Gap of a frustration-free condensate with 3 modes

N bosons with annihilators a, b, c have the Hamiltonian H/N, where H = 3B₁†B₁ + 3B₂†B₂ + 3B₃†B₃ + B₄†B₄ + B₅†B₅ + 3B₆†B₆ and
B₁ = a² − ab
B₂ = a² − bc
B₃ = ab − c²
B₄ = ac − c²
B₅ = b² − bc
B₆ = bc − c²
Bound the least nonzero level Δ as N → ∞.

All bounds are rounded outwards (lower ones down, upper ones up). The percentage width comes from the printed bounds.

H is a sum of positive terms hᵢⱼ, one for each pair of particles. On monomials in the creation operators it acts by differentiation, and is an integer matrix. Two particles: H = [[12,−3,0,0,−3,0], [−6,6,0,0,0,−6], [0,0,1,0,0,−2], [0,0,0,2,−1,0], [−6,0,0,−2,7,−6], [0,−3,−1,0,−3,14]] on a²,ab,ac,b²,bc,c². So a pair term has norm at most 19.028.

Upper bounds. A condensate φ on which every B vanishes has zero energy. Move one boson to an eigenvector of the weighted sum of ∇B∇Bᵀ/|φ|². That state is an eigenstate of H/N up to an error of order 1/√N, so each nonzero eigenvalue x is at least Δ. For example, by amplitudes a:b:c,
1:1:1 has [[19,−6,−13], [−6,13,−7], [−13,−7,20]]/3, x(3x² − 52x + 211) = 0, so Δ ≤ (26 − √43)/3 ≤ 6.4809.

Lower bounds. H² sums products of pair terms that coincide (≥ 0), share one particle (T) or are disjoint (R ≥ 0). If T + tR ≥ κH for n particles and some fixed t, averaging over the n-subsets of N particles gives T + tR(n − 3)/(N − 3) ≥ κH(N − 2)/(n − 2). For large N the left side is at most H², so Δ ≥ κ/(n − 2). For n = 3, κ is the least generalized eigenvalue away from the zero mode. On the class of connected states on which H acts:
a³,a²b,a²c,ab²,abc,ac²,b³,b²c,bc²,c³: H = [[36,−6,0,0,−3,0,0,0,0,0], [−18,24,0,−6,0,−6,0,−6,0,0], [0,0,14,0,−3,−2,0,0,−6,0], [0,−6,0,14,−1,0,0,0,−6,0], [−18,0,−6,−2,14,−6,0,0,−2,−18], [0,−6,−2,0,−3,16,0,0,0,−6], [0,0,0,0,0,0,6,−2,0,0], [0,−6,0,0,0,0,−6,16,−8,0], [0,0,−6,−6,−1,0,0,−8,28,−18], [0,0,0,0,−3,−2,0,0,−6,42]], T = [[918,−252,18,36,−93,18,0,36,6,54], [−756,468,0,−120,42,−120,18,−126,48,36], [54,0,68,42,−24,−12,0,42,−132,66], [108,−120,42,120,−19,36,0,12,−130,126], [−558,84,−48,−38,182,−18,0,4,30,−576], [54,−120,−12,36,−9,86,0,36,42,−204], [0,6,0,0,0,0,30,−26,10,0], [108,−126,42,12,2,36,−78,188,−208,126], [18,48,−132,−130,15,42,30,−208,622,−864], [54,12,22,42,−96,−68,0,42,−288,1236]], κ = −1.187
That proves nothing.

Lower bounds on Δ as n grows. Knabe's version uses only the n-particle gap ε and the pair term's norm, and the other columns are κ/(n − 2):
n | largest matrix | gap ε of H ≥ | Knabe (ε − 19.028)/(n − 2) | t = 0 | t = 1 | t = 100 | seconds
3 | 10 | 4.939 | none | fails (≈ −1.2) | fails (≈ −1.2) | fails (≈ −1.2) | 0.02
4 | 15 | 9.349 | none | 0.294 | 1.29 | 6.20 | 0.02
5 | 21 | 14.94 | none | 1.05 | 2.36 | 6.37 | 0.03
7 | 36 | 28.9 | 1.9744 | 1.71 | 3.60 | 6.430 | 0.03
10 | 66 | 50.5 | 3.934 | 2.12 | 4.58 | 6.453 | 0.04
15 | 136 | 83.7 | 4.97 | 2.41 | 5.29 | 6.464 | 0.08
25 | 351 | 148.8 | 5.64 | 2.62 | 5.80 | 6.4722 | 0.7

So 6.4722 ≤ Δ ≤ 6.4809, a width of 0.13% of the upper bound. A worst state (uncertified) at n = 25, t = 100 has mean composition 33:35:32%, against 33:33:33% (100% in all before rounding) for the best condensate above.